Lowest level of a quantum-well structure with 250 meV barriers

In this cross-section the outer rectangles reach to infinity. The inner columns are 5, 4 and 8 nm wide, and the inner rows, from the top, 4 and 5 nm high.

  1   [2]   3    4    5
 [6]  [7]   8   [9]  10
 11  [12] [13] [14]  15
 16  [17]  18   19   20

Brackets mark the well material, with V = 0 and effective mass m = 0.045. Elsewhere V = 250 meV and m = 0.08. Bound the lowest level E of −∇·c∇ + V in the plane, where c = (38.1/m) meV·nm², and its binding energy below the continuum of the quantum wells. Then bound the probabilities of some well-occupied rectangles.

Bounds, including those on the binding energy and probabilities, are rounded outwards (lower ones down, upper ones up). Gaps, binding energies and the probabilities' ranges come from the printed bounds.

In meV and nm, c = 846.7 in the well and 476.3 outside. Motion along any one column or row costs at least that line's one-dimensional lowest level ε.

line | well widths | ε ≥
column 1, 6, 11, 16 | 4 nm | 107.4
column 2, 7, 12, 17 | unbounded | 0
column 3, 8, 13, 18 | 5 nm | 86.6
column 4, 9, 14, 19 | 9 nm | 43.5
column 5, 10, 15, 20 | no well | 250
row 1, 2, 3, 4, 5 | 5 nm | 86.6
row 6, 7, 8, 9, 10 | unbounded and 8 nm | 0
row 11, 12, 13, 14, 15 | 17 nm | 17.4
row 16, 17, 18, 19, 20 | 5 nm | 86.6

The outermost lines put the continuum's edge between 86.681 and 86.682. With ε as the potential along the other axis, and the smaller c throughout, the adiabatic bound is E ≥ 46.1 by columns and 32.4 by rows. Hard walls around an 8×9 nm rectangle give E ≤ 846.7×145π²/5184 ≤ 233.8, too high to show binding.

Hersch's method gives each shared border its own number p, and adds p∫ψ² over that border to the energy on one side and −p∫ψ² on the other, which changes nothing in total. Each rectangle then separates into intervals with these Robin coefficients at their ends (c∂ψ/∂n + pψ = 0), and E is at least the lowest rectangle's level. The table gives each interval's two coefficients and its ground state, with rounded constants and coordinates measured within the rectangle, and adds up the exact levels, each rounded down.

rectangle | x ends: ground state | y ends: ground state | level ≥
1 | (open, −210): exp(0.441x) | (−210, open): exp(−0.441y) | 250 − 92.6 − 92.6 = 64.8
2 | (210, 280): cos(0.303x − 0.69) | (−105, open): exp(−0.124y) | 77.7 − 13.1 = 64.6
3 | (−280, −85): cosh(0.605(4−x) − 0.30) | (−55, open): exp(−0.115y) | 250 − 174.5 − 6.4 = 69.1
4 | (85, 200): sin(0.221(8−x) + 0.48) | (−315, open): exp(−0.661y) | 250 + 23.2 − 208.4 = 64.8
5 | (−200, open): exp(−0.420x) | (−215, open): exp(−0.451y) | 250 − 84.0 − 97.1 = 68.9
6 | (open, −125): exp(0.148x) | (180, 210): cos(0.315y − 0.59) | −18.5 + 84.0 = 65.5
7 | (125, 185): cos(0.250x − 0.53) | (−35, 105): cos(0.118y + 0.34) | 52.9 + 11.8 = 64.7
8 | (−185, −135): cosh(0.470(4−x) − 0.70) | (−185, 55): cosh(0.406(4−y) + 0.29) | 250 − 105.1 − 78.4 = 66.5
9 | (135, 325): sin(0.213(8−x) + 0.51) | (−65, 315): sin(0.179(4−y) + 0.45) | 38.4 + 27.2 = 65.6
10 | (−325, open): exp(−0.682x) | (10, 215): sin(0.275(4−y) + 0.55) | 250 − 221.8 + 36.0 = 64.2
11 | (open, −230): exp(0.483x) | (20, −180): cosh(0.390y + 0.11) | 250 − 111.1 − 72.6 = 66.3
12 | (230, 35): cos(0.217x − 0.90) | (100, 35): cos(0.170y − 0.61) | 39.8 + 24.3 = 64.1
13 | (−35, 35): exp(−0.0413x) | (210, 185): cos(0.279y − 0.73) | −1.5 + 65.6 = 64.1
14 | (−35, 310): sin(0.115(8−x) + 0.30) | (305, 65): cos(0.252y − 0.96) | 11.2 + 53.5 = 64.7
15 | (−310, open): exp(−0.651x) | (190, −10): sin(0.200y + 0.47) | 250 − 201.8 + 19.0 = 67.2
16 | (open, −295): exp(0.619x) | (open, −20): exp(0.0420y) | 250 − 182.8 − 0.9 = 66.3
17 | (295, 195): cos(0.302x − 0.86) | (open, −100): exp(0.118y) | 77.1 − 11.9 = 65.2
18 | (−195, 5): cosh(0.434(4−x) + 0.024) | (open, −210): exp(0.441y) | 250 − 89.9 − 92.6 = 67.5
19 | (−5, 225): sin(0.149(8−x) + 0.31) | (open, −305): exp(0.640y) | 250 + 10.6 − 195.4 = 65.2
20 | (−225, open): exp(−0.472x) | (open, −190): exp(0.399y) | 250 − 106.3 − 75.9 = 67.8

Hence E ≥ 64.1, set by rectangles 12 and 13. Subdividing tightens this. Each row below uses the optimal p on its grid for the lower bound, and Rayleigh–Ritz with piecewise biquadratic functions for the upper one. Those end in exponential tails.

parts per inner side | per open side | numbers p | lower | upper | gap/binding | time
1 | 1 | 31 | 64.97 | 77.17 | 65% | 9 ms
2 | 2 | 142 | 67.12 | 68.72 | 8.5% | 30 ms
4 | 4 | 604 | 67.65 | 67.90 | 1.3% | 70 ms
8 | 8 | 2488 | 67.809 | 67.872 | 0.33% | 0.3 s
16 | 17 | 10676 | 67.853 | 67.870 | 0.090% | 1.7 s

It binds by 18.811 to 18.829 meV (the table divides by the first), where the adiabatic bound allows 40.6 and the certificate 22.6.

Add a potential ±v where the ground state has probability P. As a trial state it gives E(±v) ≤ E ± vP, so with E ≤ 67.870, Hersch's lower bounds on E(+v) and E(−v) confine P.

place | v | E(+v) ≥ | E(−v) ≥ | proved range of P | best trial state
12 | 5 | 68.693 | 66.869 | 16.4% to 20.1% | 18.2%
14 | 5 | 68.514 | 66.989 | 12.8% to 17.7% | 15.2%
13 | 5 | 68.498 | 67.088 | 12.5% to 15.7% | 14.1%
7 | 5 | 68.368 | 67.208 | 9.9% to 13.3% | 11.6%
the barrier | 5 | 68.422 | 67.185 | 11.0% to 13.7% | 12.4%